Lower bounds from spin-reflection positivity for an 11-site piece of the triangular lattice in the attractive Hubbard model

The sites, with one orbital each, lie on a triangular grid:

 1   2   3
       4   5   6
             7   8   9
                  10  11

The 16 nearest-neighbour bonds are 1–2–…–11, 2–4, 3–5, 5–7, 6–8, 8–10 and 9–11. The Hamiltonian is H = −t Σ hᵢⱼ + U Σ nᵢ↑nᵢ↓, where hᵢⱼ = Σσ (c†ᵢσ cⱼσ + h.c.) hops along a bond. Here t = 1 and U = −4, so energies are in units of t.

E(N) is the lowest energy of this finite lattice model with N electrons. We certify E(12) and its even neighbours.

Bounds are rounded outwards (lower ones down, upper ones up), unless marked ≈. Differences and percentages come from the printed numbers, and errors marked < are rounded up.

Every multiplet of 12 electrons has a state with six of each spin. Its amplitudes form a 462×462 matrix W, indexed by the up and down occupations a and b. H acts as L(W) = TW + WT + D∘W, where T is the one-body operator for six spinless fermions, ∘ multiplies entries and D(a, b) = −4a·b. So D is minus a Gram matrix.

Replacing a Hermitian W by |W| can't raise that term and changes no other, so some lowest state has W₀ ⪰ 0 (Lieb). If W ≻ 0 and L(W) ⪰ eW, then E(12) tr(W₀W) = tr(W₀L(W)) ≥ e tr(W₀W). This matrix form of Barta's bound needs only 462×462 factorizations for 213,444 amplitudes. The one-electron levels are −3.1714, −2.6030, −1.7703, −0.5832, 0.2545, 1 (four times), 1.6850 and 2.1883. W = 1 has L(W) = 2T − 24, so the lowest six give e ≈ 2×(−6.8734) − 24 = −37.7468. The best determinant found gives −29.82677 and a converged Lanczos vector −31.30205. Errors below are measured from the latter, as shares of the correlation energy between the two, 1.47528.

The matrix exp(−βT) is a number-projected BCS state, and multiplying its entries by exp(−gD), a Gutzwiller factor, keeps it positive. With tr W² = 1 and δ = 10⁻⁷ added to the diagonal, the largest e and the Rayleigh quotient bracket E(12) (a dash is below −100):

β | g = 0 | g = 0.05 | g = 0.1 | g = 0.2 | g = 0.3
0.3 | [−32.8, −30.1] | [−33.3, −29.6] | [−33.9, −29.0] | [−34.9, −27.8] | [−35.7, −26.7]
0.5 | [−57, −30.65] | [−32.4, −30.71] | [−32.6, −30.42] | [−33.8, −29.2] | [−34.8, −27.9]
0.7 | [–, −30.40] | [−44, −30.87] | [−31.91, −30.91] | [−33.1, −30.0] | [−34.2, −28.7]
1.5 | [–, −29.3] | [−71, −30.39] | [−40.4, −30.96] | [−33.5, −30.90] | [−33.4, −29.7]
3 | [–, −28.8] | [−85, −29.9] | [−52, −30.64] | [−47, −30.87] | [−45, −29.9]
10 | [–, −28.6] | [–, −29.7] | [–, −30.46] | [–, −30.77] | [–, −29.9]

The best lower bound here, at β = 0.7 and g = 0.1, errs by 41%, and the best upper bound, at β = 1.5 and g = 0.1, by 23%. The latter state's own lower bound is worse than that of W = 1. Lanczos vectors grown from W = 1 needn't be positive, so δ is tuned for their lower bounds.

steps | least eigenvalue of W | δ | E(12) ≥ | error | E(12) ≤ | error
4 | −0.02 | 0.03 | −32.90 | 108% | −30.505 | 54%
8 | −0.009 | 0.03 | −32.59 | 87% | −31.142 | 11%
12 | −0.01 | 0.1 | −35.09 | 257% | −31.267 | 2.4%
16 | −0.002 | 0.03 | −34.32 | 205% | −31.2944 | 0.52%
24 | −9×10⁻⁵ | 0.001 | −32.58 | 87% | −31.30169 | 0.024%
32 | 5×10⁻⁶ | 10⁻⁴ | −31.67 | 25% | −31.30204 | 0.00068%
48 | 2×10⁻⁶ | 10⁻⁵ | −31.328 | 1.8% | −31.30205 | <0.0007%

After 124 Lanczos steps, W's eigenvalues begin 0.542, 0.356, 0.352, 0.272 and 0.230. With δ = 10⁻⁹ it proves −31.30206 ≤ E(12) ≤ −31.30205, in 1.4 s. Other sectors go the same way.

N | size of W | free electrons | E(N) ≥ | E(N) ≤ | E(N) − E(N − 2)
6 | 165 | −15.0894 | −20.1900 | −20.1899 | –
8 | 330 | −16.2558 | −24.6263 | −24.6262 | [−4.4364, −4.4362]
10 | 462 | −15.7468 | −28.2371 | −28.2370 | [−3.6109, −3.6107]
12 | 462 | −13.7468 | −31.3021 | −31.3020 | [−3.0651, −3.0649]
14 | 330 | −11.7468 | −34.2020 | −34.2019 | [−2.9000, −2.8998]
16 | 165 | −9.7468 | −36.9883 | −36.9882 | [−2.7864, −2.7862]

So at N = 12 the next pair costs 0.1649 to 0.1653 more than the last, against 0.0000 for free electrons.